Keeping one direction of a positive remainder for a particle on the 3-sphere

(a) A particle on the unit 3-sphere has H = −∇² + V with V = −2 cos θ + 6 cos³θ (ħ²/2m = 1), where θ is the angle from a pole. E₀ is its lowest energy. Compare V with a solvable potential, then improve that bound by the Cauchy–Schwarz inequality.
(b) As in (a), with V = −6 cos θ + 6 cos³θ.
(c) As in (a), with V = −10 cos θ + 6 cos³θ.

Bounds are rounded outwards (lower ones down, upper ones up). Percentages come from the rounded numbers as printed.

(a) The ground state has no node, so work among functions of θ alone. Here ∇²ψ = ψ″ + 2ψ′ cot θ, with weight sin²θ. With c = cos θ ∈ [−1, 1], V = 6c³ − 2c.

Without V, H₀ has the levels n(n + 2), with φ = 1 at energy e₀ = 0 and a gap Δ = 3 above it. The remainder P = V + 4 is nonnegative,
  V + 4 = 6c³ − 2c + 4 = (c + 1)[6(c − 1/2)² + 5/2] ≥ 0
and dropping it gives E₀ ≥ −4.

Keep instead P ≥ |Pφ⟩⟨Pφ|/⟨P⟩ and H₀ ≥ e₀ + Δ(1 − |φ⟩⟨φ|). Their sum exceeds e₀ by at least the lower eigenvalue δ of a 2 × 2 matrix on the span of φ and Pφ, with trace Δ + ⟨P²⟩/⟨P⟩ and determinant Δ⟨P⟩. Averaging over the normalized measure, ⟨cⁿ⁺²⟩/⟨cⁿ⟩ = (n + 1)/(n + 4) and odd moments vanish, so ⟨c²⟩ = 1/4, ⟨c⁴⟩ = 1/8 and ⟨c⁶⟩ = 5/64. Then
  ⟨P⟩ = ⟨6c³ − 2c + 4⟩ = 4
  ⟨P²⟩ = ⟨36c⁶ − 24c⁴ + 48c³ + 4c² − 16c + 16⟩ = 45/16 − 3 + 1 + 16 = 269/16
  trace = 3 + (269/16)/4 = 461/64 and determinant = 12
so E₀ ≥ −4 + δ = −4 + 461/128 − √((461/128)² − 12) > −1.39. From above, φ itself gives E₀ ≤ −4 + 4 = 0.

Take ψ = 1 − c/3, so that ψ′ = (1/3) sin θ. With the same moments,
  norm = ⟨c²/9 − 2c/3 + 1⟩ = 1/36 + 1 = 37/36
  kinetic = ⟨−c²/9 + 1/9⟩ = −1/36 + 1/9 = 1/12
  potential = ⟨2c⁵/3 − 4c⁴ + 52c³/9 + 4c²/3 − 2c⟩ = −1/2 + 1/3 = −1/6
and E₀ ≤ (1/12 − 1/6)/(37/36) = −3/37 < −0.08.

So −1.39 ≤ E₀ ≤ −0.08, a gap of 34% of the zero-point energy (3.87). Numerically (uncertified) E₀ ≈ −0.128. On the same scale the lower bounds −4.00 and −1.39 miss it by 100% and 33%, and the upper bounds 0.00 and −0.08 by 3.3% and 1.2%. The projection recovers 67% of what dropping P lost. Temple's inequality can't use this φ and this gap, because ⟨P⟩ ≥ Δ.

(b) With c = cos θ ∈ [−1, 1], V = 6c³ − 6c.

Without V, H₀ has the levels n(n + 2), with φ = 1 at energy e₀ = 0 and a gap Δ = 3 above it. The remainder P = V + 12/5 is nonnegative,
  V + 12/5 = 6c³ − 6c + 12/5 = (c − 3/5)²(6c + 33/5) + (3/5)(c − 1/5)² ≥ 0
and dropping it gives E₀ ≥ −12/5.

Averaging over the normalized measure, ⟨cⁿ⁺²⟩/⟨cⁿ⟩ = (n + 1)/(n + 4) and odd moments vanish, so ⟨c²⟩ = 1/4, ⟨c⁴⟩ = 1/8 and ⟨c⁶⟩ = 5/64. Then
  ⟨P⟩ = ⟨6c³ − 6c + 12/5⟩ = 12/5
  ⟨P²⟩ = ⟨36c⁶ − 72c⁴ + 144c³/5 + 36c² − 144c/5 + 144/25⟩ = 45/16 − 9 + 9 + 144/25 = 3429/400
  trace = 3 + (3429/400)/(12/5) = 2103/320 and determinant = 36/5
so E₀ ≥ −12/5 + δ = −12/5 + 2103/640 − √((2103/640)² − 36/5) > −1.02. From above, φ itself gives E₀ ≤ −12/5 + 12/5 = 0.

Take ψ = 1 + c, so that ψ′ = −sin θ. With the same moments,
  norm = ⟨c² + 2c + 1⟩ = 1/4 + 1 = 5/4
  kinetic = ⟨−c² + 1⟩ = −1/4 + 1 = 3/4
  potential = ⟨6c⁵ + 12c⁴ − 12c² − 6c⟩ = 3/2 − 3 = −3/2
and E₀ ≤ (3/4 − 3/2)/(5/4) = −3/5 = −0.6.

So −1.02 ≤ E₀ ≤ −0.60, a gap of 25% of the zero-point energy (1.65). Numerically (uncertified) E₀ ≈ −0.664. On the same scale the lower bounds −2.40 and −1.02 miss it by 105% and 22%, and the upper bounds 0.00 and −0.60 by 40% and 3.9%. The projection recovers 79% of what dropping P lost.

(c) With c = cos θ ∈ [−1, 1], V = 6c³ − 10c.

Without V, H₀ has the levels n(n + 2), with φ = 1 at energy e₀ = 0 and a gap Δ = 3 above it. The remainder P = V + 5 is nonnegative,
  V + 5 = 6c³ − 10c + 5 = (c − 3/4)²(6c + 71/8) + (1/8)(c − 1/4)² ≥ 0
and dropping it gives E₀ ≥ −5.

Averaging over the normalized measure, ⟨cⁿ⁺²⟩/⟨cⁿ⟩ = (n + 1)/(n + 4) and odd moments vanish, so ⟨c²⟩ = 1/4, ⟨c⁴⟩ = 1/8 and ⟨c⁶⟩ = 5/64. Then
  ⟨P⟩ = ⟨6c³ − 10c + 5⟩ = 5
  ⟨P²⟩ = ⟨36c⁶ − 120c⁴ + 60c³ + 100c² − 100c + 25⟩ = 45/16 − 15 + 25 + 25 = 605/16
  trace = 3 + (605/16)/5 = 169/16 and determinant = 15
so E₀ ≥ −5 + δ = −5 + 169/32 − √((169/32)² − 15) = 9/32 − √13201/32 > −3.310. From above, φ itself gives E₀ ≤ −5 + 5 = 0.

Take ψ = 1 + 2c + c², so that ψ′ = (−2c − 2) sin θ. With the same moments,
  norm = ⟨c⁴ + 4c³ + 6c² + 4c + 1⟩ = 1/8 + 3/2 + 1 = 21/8
  kinetic = ⟨−4c⁴ − 8c³ + 8c + 4⟩ = −1/2 + 4 = 7/2
  potential = ⟨6c⁷ + 24c⁶ + 26c⁵ − 16c⁴ − 54c³ − 40c² − 10c⟩ = 15/8 − 2 − 10 = −81/8
and E₀ ≤ (7/2 − 81/8)/(21/8) = −53/21 < −2.523.

So −3.310 ≤ E₀ ≤ −2.523, a gap of 33% of the zero-point energy (2.42). Numerically (uncertified) E₀ ≈ −2.5511. On the same scale the lower bounds −5.000 and −3.310 miss it by 101% and 31%, and the upper bounds 0.000 and −2.523 by 105% and 1.2%. The projection recovers 69% of what dropping P lost. Temple's inequality can't use this φ and this gap, because ⟨P⟩ ≥ Δ.